Two-sided bounds on the three lowest D° levels of charges −2/3, −1/3, +2 with masses 1, 3, ∞

Particles 1, 2 and 3 have charges −2/3, −1/3, +2 and masses 1, 3, ∞, and move in continuous space. With ħ = 1,
H = p₁²/2 + p₂²/6 − 4/(3r₁) − 2/(3r₂) + 2/(9r₁₂),
where r₁ and r₂ are measured from particle 3.
The D° sector has L = 2 and odd parity. It has no s orbitals, so its continuum starts at E∞ = −2/9, the 2p energy of the pair (1, 3). Enclose its lowest levels E₁ ≤ E₂ ≤ E₃, relative to the binding energies Bₖ = E∞ − Eₖ.

Bounds and the final ranges are rounded outwards (lower ends down, upper ends up). Gaps, shortfalls and percentages in the text come from the printed numbers, unless stated otherwise.

Dropping the repulsion. Removing the positive term 2/(9r₁₂) lowers every level and leaves the hydrogenic energies −8/(9n₁²) − 2/(3n₂²), of which those with both particles above 2p lie in the continuum. So E₁ ≥ −0.29630 (2p3d), E₂ ≥ −0.26544 (3d2p), E₃ ≥ −0.26389 (2p4d) and E₄ ≥ −0.24889 (2p5d). Particle 1's orbital is named first, and the two are coupled to L = 2. The radial functions begin 2p ∝ r₁ exp(−(2/3)r₁), 3d ∝ r₁² exp(−(4/9)r₁), 3d ∝ r₂² exp(−(2/3)r₂), 2p ∝ r₂ exp(−r₂), 4d ∝ r₂²(1 − (1/6)r₂) exp(−0.5r₂) and 5d ∝ r₂²(1 − (4/15)r₂ + 0.0152r₂²) exp(−0.4r₂).

Bazley's projection. Part of the repulsion can be put back: summed over the lowest j of these states, Cauchy–Schwarz gives 1/r₁₂ ≥ Σ |m⟩(D⁻¹)ₘₙ⟨n| with Dₘₙ = ⟨m|r₁₂|n⟩. For 2p3d, 3d2p, 2p4d and 2p5d,
D ≈ [6.54, −0.249, −1.43, −0.523; −0.249, 8.30, −0.102, −0.0610; −1.43, −0.102, 11.3, −2.89; −0.523, −0.0610, −2.89, 17.7],
(2/9)D⁻¹ ≈ [0.0353, 0.00113, 0.00495, 0.00185; 0.00113, 0.0268, 4.36e-4, 1.97e-4; 0.00495, 4.36e-4, 0.0212, 0.00361; 0.00185, 1.97e-4, 0.00361, 0.0132],
whose diagonal keeps 89%, 86%, 88% and 83% of their mean repulsions 0.0395, 0.0311, 0.0240 and 0.0159. Adding such a matrix, unrounded, to the j energies and diagonalizing gives the bounds below, for some of the j tried. States left out keep their energies, and are named in brackets where they set a bound.
j | up to | E₁ ≥ | E₂ ≥ | E₃ ≥ | E₄ ≥
1 | 2p3d | −0.26544 (3d2p) | −0.26389 (2p4d) | −0.26230 | −0.24889 (2p5d)
2 | 3d2p | −0.26389 (2p4d) | −0.26230 | −0.24889 (2p5d) | −0.24075 (2p6d)
3 | 2p4d | −0.26238 | −0.24889 (2p5d) | −0.24263 | −0.24075 (2p6d)
4 | 2p5d | −0.26235 | −0.24343 | −0.24075 (2p6d) | −0.23859
5 | 2p6d | −0.26233 | −0.24343 | −0.23859 | −0.23583 (2p7d)
6 | 2p7d | −0.26232 | −0.24342 | −0.23859 | −0.23531
14 | 2p15d | −0.26230 | −0.24340 | −0.23859 | −0.23530

Temple and Lehmann. Take the bound on E₄ as ρ = −0.2353. No level lies between E₃ and ρ, so (H − E₃)(H + 0.2353) ≥ 0. Any ψ with ⟨H⟩ < −0.2353 and variance σ² then gives E₃ ≥ ⟨H⟩ − σ²/(−0.2353 − ⟨H⟩). Temple's bound uses the third Rayleigh–Ritz function, and Lehmann's the function that maximizes the right-hand side, among
ψ = [Aw₂P(Ω) + Aw₁P(Ω − 2)] exp(−0.667r₁ − 0.45r₂) + [Aw₁P(Ω − 1) + Aw₂P(Ω − 2)] exp(−0.38r₁ − r₂) + [Aw₂P(Ω − 2) + Aw₁P(Ω − 3)] exp(−0.77r₁ − 0.77r₂),
where wⱼ = xⱼ + iyⱼ, A = w₁z₂ − z₁w₂, and each P(n) is any polynomial of degree n in r₁, r₂, r₁₂ (absent for n < 0). For φ = Aw₂ exp(−0.667r₁ − 0.45r₂), with θᵢ the angle at particle i,
Hφ/φ ≈ −0.25619 + 6.67e-4/r₁ − 0.217/r₂ + 2/(9r₁₂),
[H, r₁₂]φ/φ ≈ −3/r₁₂ + 0.667 cos θ₁ + 0.15 cos θ₂ + (1/3)w₁/(w₂r₁₂),
so a factor 1 + (1/12)r₁₂ cancels φ's pole at r₁₂ = 0. The table gives the Ritz upper bound, that function's variance, the two lower bounds, and the gap from Lehmann to Ritz.
Ω | terms | Ritz | σ² | Temple | Lehmann | gap/B₃ | seconds
1 | 5 | −0.236148 | 4.65e-5 | −0.291 | −0.254 | 1.2 | 0.02
2 | 17 | −0.236469 | 1.02e-5 | −0.2452 | −0.2430 | 0.46 | 0.07
3 | 43 | −0.236544 | 3.82e-6 | −0.2397 | −0.23733 | 0.055 | 0.2
4 | 89 | −0.236570 | 8.64e-7 | −0.23726 | −0.236669 | 0.0069 | 0.5
5 | 161 | −0.236574 | 9.87e-8 | −0.236652 | −0.236589 | 0.0010 | 1
6 | 265 | −0.23657438 | 7.88e-9 | −0.2365806 | −0.2365763 | 1.3e-4 | 4
Interval arithmetic certifies −0.2365763 ≤ E₃ ≤ −0.23657438, and the upper bound gives the scale B₃ ≈ 0.01435.

A certificate of 10 terms:
ψ = (r₂² − 0.092r₂³) Aw₂ exp(−0.667r₁ − 0.45r₂) + (290 − 12r₁ + 11r₁₂ − 0.93r₁r₂ + 0.49r₁² + 0.94r₂r₁₂ − 0.38r₁₂²) Aw₁ exp(−0.38r₁ − r₂) + (3.3r₁₂) Aw₂ exp(−0.77r₁ − 0.77r₂)
has ⟨H⟩ ≈ −0.23650 and σ² ≈ 2.73e-6. Subtracting 2.73e-6/0.0012 gives E₃ ≥ −0.2388, which is 0.16 B₃ short of the upper bound. Refitting without each term in turn, with unrounded coefficients, multiplies the shortfall by 2.0, 1.8, 5.2, 3.5, 4.5, 1.6, 2.5, 1.7, 3.2, 1.2. With so few terms the bound is still weaker than Bazley's −0.23859.

What mattered for E₃. With the space at Ω = 4 restricted in one way at a time, the unrounded bounds lie this far from the unrounded Ritz value at Ω = 6, in units of B₃:
restriction | terms | Ritz above | Lehmann below
full space | 89 | 2.9e-4 | 0.0066
without exp(−0.38r₁ − r₂) | 59 | 0.12 | – (Ritz above ρ)
without exp(−0.77r₁ − 0.77r₂) | 75 | 9.3e-4 | 0.0093
no r₁₂ in P | 46 | 0.0067 | 0.52
even powers of r₁₂ in P | 59 | 0.0016 | 0.45
P linear in r₁₂ | 72 | 3.2e-4 | 0.021
P quadratic in r₁₂ | 84 | 2.9e-4 | 0.0066
only the factor Aw₂ | 55 | 0.13 | – (Ritz above ρ)
exact cusps for each factor and exponential | 50 | 0.0037 | 0.21

Level 2. The lower bound on E₃, rounded down, now serves as ρ = −0.23658, with
ψ = [Aw₂P(Ω) + Aw₁P(Ω − 2)] exp(−0.667r₁ − 0.43r₂) + [Aw₁P(Ω − 1) + Aw₂P(Ω − 2)] exp(−0.36r₁ − r₂) + [Aw₂P(Ω − 2) + Aw₁P(Ω − 3)] exp(−0.77r₁ − 0.77r₂). Its first term has Hφ/φ ≈ −0.25326 + 6.67e-4/r₁ − 0.237/r₂ + 2/(9r₁₂).
Ω | terms | Ritz | σ² | Temple | Lehmann | gap/B₂ | seconds
1 | 5 | −0.2417 | 8.13e-5 | −0.258 | −0.255 | 0.65 | 0.03
2 | 17 | −0.2426 | 1.67e-5 | −0.2454 | −0.2445 | 0.093 | 0.08
3 | 43 | −0.24269 | 1.10e-6 | −0.24288 | −0.24283 | 0.0068 | 0.2
4 | 89 | −0.24269239 | 5.80e-8 | −0.2427019 | −0.2427003 | 3.9e-4 | 0.6
5 | 161 | −0.24269245 | 5.08e-9 | −0.24269329 | −0.24269309 | 3.1e-5 | 1
6 | 265 | −0.242692458 | 7.19e-10 | −0.24269258 | −0.242692542 | 4.1e-6 | 4
So −0.242692542 ≤ E₂ ≤ −0.242692458, and the upper bound gives the scale B₂ ≈ 0.02047.

A certificate of 9 terms:
ψ = (1 − 0.18r₂ + 0.016r₂² − 0.0037r₁r₂ + 0.0045r₁r₁₂ − 0.0012r₂³ + 0.00048r₁r₂² − 0.00053r₁r₂r₁₂) Aw₂ exp(−0.667r₁ − 0.43r₂) + (0.064r₁₂) Aw₂ exp(−0.77r₁ − 0.77r₂)
has ⟨H⟩ ≈ −0.242411 and σ² ≈ 6.79e-6. Subtracting 6.79e-6/0.005831 gives E₂ ≥ −0.24358, which is 0.043 B₂ short of the upper bound. Refitted without each term in turn, the shortfall grows by factors of 5.5, 2.7, 1.6, 1.6, 2.2, 2.8, 1.9, 2.4, 2.0. With so few terms the bound is still weaker than Bazley's −0.24340.

Uncertified moments of three trial functions for E₂, where a cusp is the mean logarithmic slope of ψ/A at contact:
function | Ritz, Ω = 2 | Lehmann, Ω = 2 | Ritz, Ω = 6
⟨r₁⟩ | 3.846 | 3.946 | 3.831
⟨r₂⟩ | 13.62 | 13.27 | 14.05
⟨r₁₂⟩ | 14.39 | 14.17 | 14.79
⟨1/r₁₂⟩ | 0.08462 | 0.08469 | 0.08284
cusp in r₁ (Kato's value: −2/3) | −0.6701 | −0.6675 | −0.6666

Level 1. The lower bound on E₂, rounded down, now serves as ρ = −0.2427, with
ψ = [Aw₂P(Ω) + Aw₁P(Ω − 2)] exp(−0.667r₁ − 0.75r₂) + [Aw₁P(Ω − 1) + Aw₂P(Ω − 2)] exp(−0.63r₁ − r₂) + [Aw₂P(Ω − 2) + Aw₁P(Ω − 3)] exp(−1.1r₁ − 1.1r₂). Its first term has Hφ/φ ≈ −0.31619 + 6.67e-4/r₁ + 1/(12r₂) + 2/(9r₁₂).
Ω | terms | Ritz | σ² | Temple | Lehmann | gap/B₁ | seconds
0 | 1 | −0.25258 | 6.43e-4 | −0.318 | −0.318 | 1.7 | 0.02
1 | 5 | −0.25903 | 1.20e-4 | −0.2664 | −0.2629 | 0.10 | 0.02
2 | 17 | −0.26019 | 1.62e-5 | −0.26112 | −0.26038 | 0.0050 | 0.08
3 | 43 | −0.2602676 | 9.51e-7 | −0.260322 | −0.2602774 | 2.6e-4 | 0.2
4 | 89 | −0.26027036 | 4.23e-8 | −0.2602728 | −0.26027097 | 1.6e-5 | 0.5
5 | 161 | −0.260270443 | 1.80e-9 | −0.26027055 | −0.260270495 | 1.4e-6 | 1
6 | 265 | −0.26027044549 | 1.45e-10 | −0.2602704538 | −0.2602704511 | 1.5e-7 | 4
At Ω = 2, by the unrounded values, Lehmann gives up about 1.7e-4 in ⟨H⟩ to cut σ² from 1.62e-5 to 6.06e-6. So −0.2602704511 ≤ E₁ ≤ −0.26027044549, and the upper bound gives the scale B₁ ≈ 0.03805.

A certificate of 8 terms:
ψ = (r₂ − 0.058r₁ + 0.26r₁₂ − 0.0085r₁₂² + 0.012r₂³ − 0.0053r₁r₂² + 0.0058r₁r₂r₁₂) Aw₂ exp(−0.667r₁ − 0.75r₂) + (3.1) Aw₂ exp(−0.63r₁ − r₂)
has ⟨H⟩ ≈ −0.260088 and σ² ≈ 7.20e-6. Subtracting 7.20e-6/0.017388 gives E₁ ≥ −0.26051, which is 0.0063 B₁ short of the upper bound. Refitted without each term in turn, the shortfall grows by factors of 24, 1.5, 6.7, 1.5, 5.5, 2.3, 3.2, 18.

Where the slack in E₁ is. By quadrature, each range of the larger distance holds these shares of the Ritz function's probability and variance:
max(r₁, r₂) | probability at Ω = 4 | σ² at Ω = 2 | σ² at Ω = 4
below 2 | 0.1% | 4.9% | 6.0%
2 to 3 | 1.5% | 18.1% | 11.4%
3 to 8 | 69.2% | 53.9% | 44.3%
8 to 20 | 29.2% | 23.0% | 34.3%
above 20 | < 0.1% | 0.1% | 4.0%

Bazley's slack. At j = 14, with an eigenvector of about 0.968 2p3d − 0.24 2p4d − 0.042 3d2p − 0.041 2p5d + …, the bound E₁ ≥ −0.26230 falls short of the best upper bound by 0.053 B₁. By the unrounded bounds, adding the single state 3p3d recovers 14% of the shortfall, 3d3p 3.3%, 3p4d 0.25%, 3d4f 12% and 4p3d 1.3%. Adding 3d4p recovers under 0.001%. These gains needn't add, and these states together recover 31%.

What follows. Far out, particle 2 feels −4/(9r) and has reduced mass 3, so B = 0.296296296…/ν² defines an effective quantum number ν. Particle 1 doesn't stay in its 2p orbital, of mean radius 3.75, in E₃ (⟨r₁⟩ ≈ 8.78), so ν isn't given there. The last 3 columns show how far each lower bound falls short of the best upper one, divided by that level's scale.
k | Bₖ | ν | no repulsion | Bazley | Lehmann
1 | 0.03804822326 to 0.03804822888 | 2.790 to 2.791 | 0.95 | 0.053 | 1.5e-7
2 | 0.020470235 to 0.020470320 | 3.804 to 3.805 | 1.1 | 0.035 | 4.1e-6
3 | 0.01435215 to 0.01435408 | – | 1.9 | 0.14 | 1.3e-4